Model of an ion on sidebands of two modes: lowest level of a sector

A doublet (σz = ±1, σ₊ = σ₋† = |↑⟩⟨↓|) couples to untruncated oscillators a and b. In units of a's quantum,
H = a†a + 1.25b†b + 0.25σz + 0.2(a²σ₊ + a†²σ₋) + 1.5(b†σ₊ + bσ₋).
Enclose the lowest energy E among the states that H connects to |0,0,↓⟩ (no quanta in a, none in b).

Bounds are rounded outwards (lower ones down, upper ones up). Gaps, misses and percentage errors come from the printed numbers.

a²σ₊ annihilates |0,0,↓⟩, and b†σ₊ and a†²σ₋ alternately generate |0,0,↓⟩, |0,1,↑⟩, |2,1,↓⟩, |2,2,↑⟩, |4,2,↓⟩, …. In this chain d(n) = ⟨n|H|n⟩ and β(n) = ⟨n−1|H|n⟩², counting sites from 0.
|2j,j,↓⟩: d(2j) = 2j + 1.25j − 0.25 = 3.25j − 0.25, β(2j) = 0.04(2j)(2j−1).
|2j,j+1,↑⟩: d(2j+1) = 2j + 1.25(j+1) + 0.25 = 3.25j + 1.5, β(2j+1) = 2.25(j+1).
Thus d = −0.25, 1.5, 3, 4.75, 6.25, 8, 9.5, 11.25, … and β = 0, 2.25, 0.08, 4.5, 0.48, 6.75, 1.2, 9, ….

For any weight q > 0, a link can lower the energy by at most qψ(n)² + (β/q)ψ(n−1)², by a completed square. So H ≥ diag R, with R(n) = d(n) − q(n) − β(n+1)/q(n+1) and q(0) = 0. The weights q(2j) = 2j and q(2j+1) = 2.5(j+1) give
R(2j) = 3.25j − 0.25 − 2j − 0.9 = 1.25j − 1.15,
R(2j+1) = 3.25j + 1.5 − 2.5(j+1) − 0.04(2j+1) = 0.67j − 1.04.
So R = −1.15, −1.04, 0.1, −0.37, 1.35, … and E ≥ R(0) = −1.15.

Now keep sites 0 to 3 exact. For the tail, q(2j) = 1.6(2j) and q(2j+1) = 2.5(j+1) give
R(2j) = 3.25j − 0.25 − 1.6(2j) − 0.9 = 0.05j − 1.15,
R(2j+1) = 3.25j + 1.5 − 2.5(j+1) − 0.025(2j+1) = 0.7j − 1.025.
Beyond site 3, R(n) ≥ R(4) = −1.05 ≥ x = −1.119, so there the pivots of H − x, eliminated inwards by p(n) = d(n) − x − β(n+1)/p(n+1), are at least q(n). From q(4) = 6.4, rounding down:
p(3): 5.869 − 0.48/6.4 → 5.794
p(2): 4.119 − 4.5/5.794 → 3.342
p(1): 2.619 − 0.08/3.342 → 2.595
p(0): 0.869 − 2.25/2.595 → 0.001
All are positive, so E ≥ −1.119. The state ψ = (50, −29, 2, −1) has Σψ² = 3346 and Σdψ² = −625 + 1261.5 + 12 + 4.75 = 653.25, and the links subtract 2(1450√2.25 + 58√0.08 + 2√4.5) ≥ 4391.2, so ⟨H⟩ ≤ (653.25 − 4391.2)/3346 ≤ −1.117.

The coupling lowers the level by S = d(0) − E ≈ 0.868. Each row is a separate certificate, whose pivots keep more digits than the worked ones.
last site kept | lower (pivots) | upper (chain cut there) | gap/S | time
1 | −1.1178 | −1.1115 | 0.0073 | 2 ms
2 | −1.1178 | −1.1163 | 0.0017 | 3 ms
3 | −1.117527 | −1.117509 | 2.1e-5 | 3 ms
4 | −1.1175268 | −1.1175245 | 2.6e-6 | 3 ms
5 | −1.117526298 | −1.117526270 | 3.2e-8 | 3 ms

The bound −1.15 misses by 3.7% of S, of which 92.2% is ⟨R⟩ − R(0) and 7.8% the dropped squares. Uncertified, ⟨a†a⟩ ≈ 0.00408, ⟨b†b⟩ ≈ 0.252 and ⟨σz⟩ ≈ −0.499.

Second-order perturbation theory about site 0 gives −0.25 − 2.25/1.75 ≈ −1.536, which is too low by 48% of S. Fourth order adds (2.25/1.75²)(2.25/1.75 − 0.08/3.25) ≈ 0.927, and the sum, −0.609, is too high by 59% of S.

With the couplings scaled by λ, new round weights, and the miss and S taken from each row's upper bound:
λ | bound from the least R | E | its miss/S
0.25 | −0.3438 | [−0.3271, −0.3270] | 22%
0.5 | −0.6250 | [−0.5282, −0.5281] | 35%
1.5 | −2.275 | [−1.808, −1.807] | 30%
2 | −3.250 | [−2.540, −2.539] | 31%
3 | −8.35 | [−4.11, −4.10] | 110%